Bottom of the lowest band, from local energies, in a hexagonal lattice with plane group p6mm

A particle in the infinite continuum has H = −∇² + V, where

V = C₁ + 0.6 C₂
C₁ = cos 2x + cos 2y + cos(2x − 2y)
C₂ = cos(3x − 2y) + cos(3x − y) + cos(2x − 3y) + cos(2x + y) + cos(x − 3y) + cos(x + 2y)

The coordinates are the phases bᵢ·r of the cell's reciprocal basis, so ∇² = ∂x² + ∂x∂y + ∂y², with energies in units of ħ²b₁²/2m. Reciprocal vectors G = (h, j) have integer entries, and |G|² = h² + hj + j². Bound the least energy E₀, which is measured from V's mean.

Bounds are rounded outwards (lower ones down, upper ones up). Percentages come from the printed numbers.

Term by term V ≥ −(1×3 + 0.6×6) = −6.6, and subdividing the cell proves V ≥ v = −3.31. To improve on E₀ ≥ −3.31, write H = (∇ + ∇S)†·(∇ + ∇S) + ε, with S real and periodic. Here ε = V + ∇²S − |∇S|² is the local energy of exp(−S). The first term is nonnegative and annihilates exp(−S), so min ε ≤ E₀ ≤ max ε (Barta).

Build S from C₁ and C₂. Each symmetrized wave C below has −∇²C = tC, so its coefficient in ∇Cᵢ·∇Cⱼ is that in CᵢCⱼ times (tᵢ + tⱼ − t)/2.

wave | t | size at most
C₁ | 4 | 3
C₂ | 7 | 6
C₃ = cos x + cos y + cos(x − y) | 1 | 3
C₄ = cos(2x − y) + cos(x − 2y) + cos(x + y) | 3 | 3
C₅ = cos 3x + cos 3y + cos(3x − 3y) | 9 | 3
C₆ = cos(4x − 2y) + cos(2x − 4y) + cos(2x + 2y) | 12 | 3
C₇ = cos(4x − 3y) + cos(4x − y) + cos(3x − 4y) + cos(3x + y) + cos(x − 4y) + cos(x + 3y) | 13 | 6
C₈ = cos 4x + cos 4y + cos(4x − 4y) | 16 | 3
C₉ = cos(5x − 3y) + cos(5x − 2y) + cos(3x − 5y) + cos(3x + 2y) + cos(2x − 5y) + cos(2x + 3y) | 19 | 6
C₁₀ = cos(5x − 4y) + cos(5x − y) + cos(4x − 5y) + cos(4x + y) + cos(x − 5y) + cos(x + 4y) | 21 | 6
C₁₁ = cos 5x + cos 5y + cos(5x − 5y) | 25 | 3
C₁₂ = cos(6x − 3y) + cos(3x − 6y) + cos(3x + 3y) | 27 | 3
C₁₃ = cos(6x − 4y) + cos(6x − 2y) + cos(4x − 6y) + cos(4x + 2y) + cos(2x − 6y) + cos(2x + 4y) | 28 | 6

C₁² = 3/2 + C₁ + C₆ + (1/2) C₈, so |∇C₁|² = 6 + 2 C₁ − 2 C₆ − 2 C₈
C₁C₂ = C₃ + C₄ + C₅ + (1/2) C₇ + (1/2) C₉ + (1/2) C₁₀, so ∇C₁·∇C₂ = 5 C₃ + 4 C₄ + C₅ − (1/2) C₇ − 2 C₉ − (5/2) C₁₀
C₂² = 3 + C₃ + C₄ + C₂ + C₆ + C₈ + C₁₀ + C₁₁ + C₁₂ + (1/2) C₁₃, so |∇C₂|² = 21 + (13/2) C₃ + (11/2) C₄ + (7/2) C₂ + C₆ − C₈ − (7/2) C₁₀ − (11/2) C₁₁ − (13/2) C₁₂ − (7/2) C₁₃

For S = s₁C₁ + s₂C₂, ε has mean −6 s₁² − 21 s₂², and its terms include C₁ times 1 − 4 s₁ − 2 s₁² and C₂ times 0.6 − 7 s₂ − 3.5 s₂².

The coefficients 0.25 and 3/35 would make ∇²S cancel V. Tuned for a term-by-term estimate, S = 0.089 C₁ + 0.082 C₂ gives
ε = −0.18873 + 0.628158 C₁ + 0.002466 C₂ − 0.116686 C₃ − 0.095366 C₄ − 0.014596 C₅ + 0.009118 C₆ + 0.007298 C₇ + 0.022566 C₈ + 0.029192 C₉ + 0.060024 C₁₀ + 0.036982 C₁₁ + 0.043706 C₁₂ + 0.023534 C₁₃.
The waves add up to at most 3.6367 in size, so E₀ ≥ −3.826, which is no better than v.

Tuned for the true minimum, S = 0.15 C₁ + 0.074 C₂ gives
ε = −0.249996 + 0.355 C₁ + 0.062834 C₂ − 0.146594 C₃ − 0.118918 C₄ − 0.0222 C₅ + 0.039524 C₆ + 0.0111 C₇ + 0.050476 C₈ + 0.0444 C₉ + 0.074666 C₁₀ + 0.030118 C₁₁ + 0.035594 C₁₂ + 0.019166 C₁₃.
Subdivision proves −0.919 ≤ ε ≤ 1.70 everywhere.

Since min ε is concave in S, it can be maximized numerically, and then proved by subdivision. The listed waves join S in order of their terms' sizes in the last ε above. The shortfall is measured from the upper end of −0.46697 ≤ E₀ ≤ −0.46696, which Ritz's method and a Schur complement give in 506 fully symmetric functions (the ground state is positive, so it has that symmetry).

waves in S | rounded coefficients of C₁, C₂ | E₀ ≥ | relative shortfall | time
C₁ and C₂ | 0.15, 0.075 | −0.906 | 94% | 25 ms
+ C₃, C₁₀ | 0.19, 0.079 | −0.821 | 76% | 50 ms
+ C₄, C₈, C₉ | 0.21, 0.074 | −0.606 | 30% | 91 ms
+ C₅, C₆, C₇, C₁₁, C₁₂, C₁₃ | 0.22, 0.075 | −0.520 | 11% | 0.2 s
+ 13 more from the previous row's ε | 0.23, 0.078 | −0.4724 | 1.2% | 2.3 s

Add one wave to C₁ and C₂ and optimize again, for six of the eleven others. C₃ with a rounded coefficient of −0.11 gives E₀ ≥ −0.833 (removing 17% of the shortfall), C₄ with −0.021 gives −0.774 (30%) and C₁₀ with 0.0012 gives −0.887 (4.3%). C₆, C₈ and C₉ each remove little or nothing.

Second-order perturbation theory gives −1²×(3/2)/4 − 0.6²×3/7 ≈ −0.5293, which is provably too low, by about 13% of |E₀|.